The mixture A₂B₂ in a three-dimensional trap, with Coulomb forces

Two bosons A of mass 4 and two bosons B of mass 3 move in ℝ³, each with p²/2m + ½mx² (ħ = ω = 1). A pair at distance r has V = 1/r for AA, V = 2/r for AB and V = 4/r for BB. E is the ground-state energy.

Bounds, including those on the pairs' levels, are rounded outwards (lower ones down, upper ones up). The gap and its percentage come from the printed numbers.

The total mass is 8 + 6 = 14. Post's identity makes H − 3/2 a sum of pair terms ½wp² + ½kr² + V, with k = mm′/14 and w = (m + m′)²/(14mm′). Bazley's projection certifies their levels.
pair | number | k | w | √(wk) | first order | level ≥
AA | 1 | 8/7 | 2/7 | 0.5714 | 0.8571 + 1.5958 | 2.0994
AB | 4 | 6/7 | 7/24 | 0.5000 | 0.7500 + 2.9548 | 2.7125
BB | 1 | 9/14 | 2/7 | 0.4286 | 0.6429 + 5.5279 | 3.6419
So E ≥ 1.5 + 2.0994 + 4 × 2.7125 + 3.6419 = 18.0913.

The internal kinetic energy of A₂ and B₂ can be reshared, since any normalized mix of pᵢ − P/N, pⱼ − P′/N′ and two species' relative momentum is conjugate to r, with P and P′ their total momenta. A share s from N bosons of total mass M gives like pairs w = 4s/M, and n unlike pairs √w = Σ√(s(N − 1)²/Mn) + √((M + M′)²/14MM′n). A gives 0.61 (was 4/7) to AA and 0.39 (was 3/7) to AB; B gives 0.59 (was 4/7) to AB and 0.41 (was 3/7) to BB (0.47 s to optimize).
pair | w, rounded down | √(wk) | first order | level ≥
AA | 0.61 × 1/2 ≥ 0.30500 | 0.5904 | 0.8856 + 1.5699 | 2.1185
AB | [√(0.39 × 1/32) + √(0.59 × 1/24) + √(7/96)]² ≥ 0.28860 | 0.49736 | 0.7460 + 2.9626 | 2.7100
BB | 0.41 × 2/3 ≥ 0.27333 | 0.4192 | 0.6288 + 5.5895 | 3.6334
Now E ≥ 1.5 + 2.1185 + 4 × 2.7100 + 3.6334 = 18.0919.

From above take exp(−½Σar²), with a = 0.67 for AA, 0.35 for AB and 0.029 for BB. A pair has ⟨r²⟩ = (3/2)R and ⟨1/r⟩ = 2/√(πR), where R is its resistance in a network of conductances a. Modes within A have stiffness 2 × 0.67 + 2 × 0.35 = 2.04 and within B have stiffness 2 × 0.35 + 2 × 0.029 = 0.758. Energies are rounded up.
pair | R | (3/4)a(1/m + 1/m′) | (3/4)kR | ⟨V⟩ | all such pairs
AA | 2/2.04 ≈ 0.9804 | 0.2513 | 0.8404 | 1.1397 | 2.2314
AB | (1/2)/2.04 + (1/2)/0.758 + 1/1.400 ≈ 1.619 | 0.1532 | 1.0408 | 1.7737 | 11.8708
BB | 2/0.758 ≈ 2.6385 | 0.0145 | 1.2722 | 2.7787 | 4.0654
With the centre of mass, E ≤ 19.6676.

So 18.0919 ≤ E ≤ 19.6676. The gap 1.5757 is 14% of the trial state's Σ|⟨V⟩| = 11.0, and resharing gained little. Gaussians of the unrounded widths overshoot the reshared levels by totals of 0.0949 for AA, 0.9528 for AB and 0.4952 for BB, leaving 0.0328 for the trial state's extra kinetic energy and rounding.

Scaling every V gives:
V for AB | A's share to AB | Post | reshared | upper
0.4/r | 0.37 | 9.256 | 9.260 | 9.432
8/r | 0.42 | 39.110 | 39.110 | 45.298